A sum of squares for two coupled anharmonic coordinates

(a) A particle in two dimensions has H = −∇² + V with V = x⁴/2 + x²y/4 − x²/2 + 9y² (ħ²/2m = 1). E₀ is its lowest energy. Enclose E₀ between a sum of squares and a Gaussian.
(b) As in (a), with V = 2x⁴ + x²y/4 − x²/2 + 9y².
(c) As in (a), with V = 4x⁴ + x²y/4 − x²/2 + 9y².

Bounds are rounded outwards (lower ones down, upper ones up). Gaps and percentages come from the rounded numbers as printed.

(a) For any real vector field W, H = ΣAᵢ†Aᵢ + U with Aᵢ = ∂ᵢ + Wᵢ and U = V + div W − |W|². So E₀ ≥ min U.

W = (x, y) has div W = 2 and |W|² = x² + y², so
  U = x⁴/2 + x²y/4 − 3x²/2 + 8y² + 2
    = (1/2)(x² + y/4 − 3/2)² + (255/32)(y + 2/85)² + 74/85
and E₀ ≥ 74/85 > 0.870.

W = (x/2, 29y/10) has div W = 17/5 and |W|² = x²/4 + 841y²/100, so
  U = x⁴/2 + x²y/4 − 3x²/4 + 59y²/100 + 17/5
    = (1/2)(x² + y/4 − 3/4)² + (447/800)(y + 25/149)² + 9247/2980
and E₀ ≥ 9247/2980 > 3.103.

Upper bound. Let ψ² be Gaussian with variances (α, β) and mean (0, y₀), so that its kinetic energy is 1/(4α) + 1/(4β). Here ⟨V⟩ = 3α²/2 + y₀α/4 − α/2 + 9y₀² + 9β. With α = 1/2, β = 1/6 and y₀ = 0, E₀ ≤ (1/2 + 3/2) + (3/8 − 1/4 + 3/2) = 29/8 = 3.625.

So 3.103 ≤ E₀ ≤ 3.625, a gap of 14% of the zero-point energy (3.72). Numerically (uncertified) E₀ ≈ 3.5930. On the same scale the lower bounds 0.870 and 3.103 miss it by 73% and 13%, and the upper by 0.86%.

(b) W = (3x/2, 3y/2) has div W = 3 and |W|² = 9x²/4 + 9y²/4, so
  U = 2x⁴ + x²y/4 − 11x²/4 + 27y²/4 + 3
    = 2(x² + y/16 − 11/16)² + (863/128)(y + 11/863)² + 7089/3452
and E₀ ≥ 7089/3452 > 2.05.

W = (7x/6, 35y/12) has div W = 49/12 and |W|² = 49x²/36 + 1225y²/144, so
  U = 2x⁴ + x²y/4 − 67x²/36 + 71y²/144 + 49/12
    = 2(x² + y/16 − 35/72)² + x²/12 + (559/1152)(y + 70/559)² + 326291/90558
and E₀ ≥ 326291/90558 > 3.60.

Upper bound. Here ⟨V⟩ = 6α² + y₀α/4 − α/2 + 9y₀² + 9β. With α = 1/3, β = 1/6 and y₀ = 0, E₀ ≤ (3/4 + 3/2) + (2/3 − 1/6 + 3/2) = 17/4 = 4.25.

So 3.60 ≤ E₀ ≤ 4.25, a gap of 15% of the zero-point energy (4.22). Numerically (uncertified) E₀ ≈ 4.187. On the same scale the lower bounds 2.05 and 3.60 miss it by 51% and 14%, and the upper by 1.5%.

(c) W = (2x, 2y) has div W = 4 and |W|² = 4x² + 4y², so
  U = 4x⁴ + x²y/4 − 9x²/2 + 5y² + 4
    = 4(x² + y/32 − 9/16)² + (1279/256)(y + 18/1279)² + 3496/1279
and E₀ ≥ 3496/1279 > 2.73.

W = (3x/2, 35y/12) has div W = 53/12 and |W|² = 9x²/4 + 1225y²/144, so
  U = 4x⁴ + x²y/4 − 11x²/4 + 71y²/144 + 53/12
    = 4(x² + y/32 − 23/64)² + x²/8 + (1127/2304)(y + 9/98)² + 36653/9408
and E₀ ≥ 36653/9408 > 3.89.

Upper bound. Here ⟨V⟩ = 12α² + y₀α/4 − α/2 + 9y₀² + 9β. With α = 1/4, β = 1/6 and y₀ = 0, E₀ ≤ (1 + 3/2) + (3/4 − 1/8 + 3/2) = 37/8 < 4.63.

So 3.89 ≤ E₀ ≤ 4.63, a gap of 16% of the zero-point energy (4.58). Numerically (uncertified) E₀ ≈ 4.567. On the same scale the lower bounds 2.73 and 3.89 miss it by 40% and 15%, and the upper by 1.4%.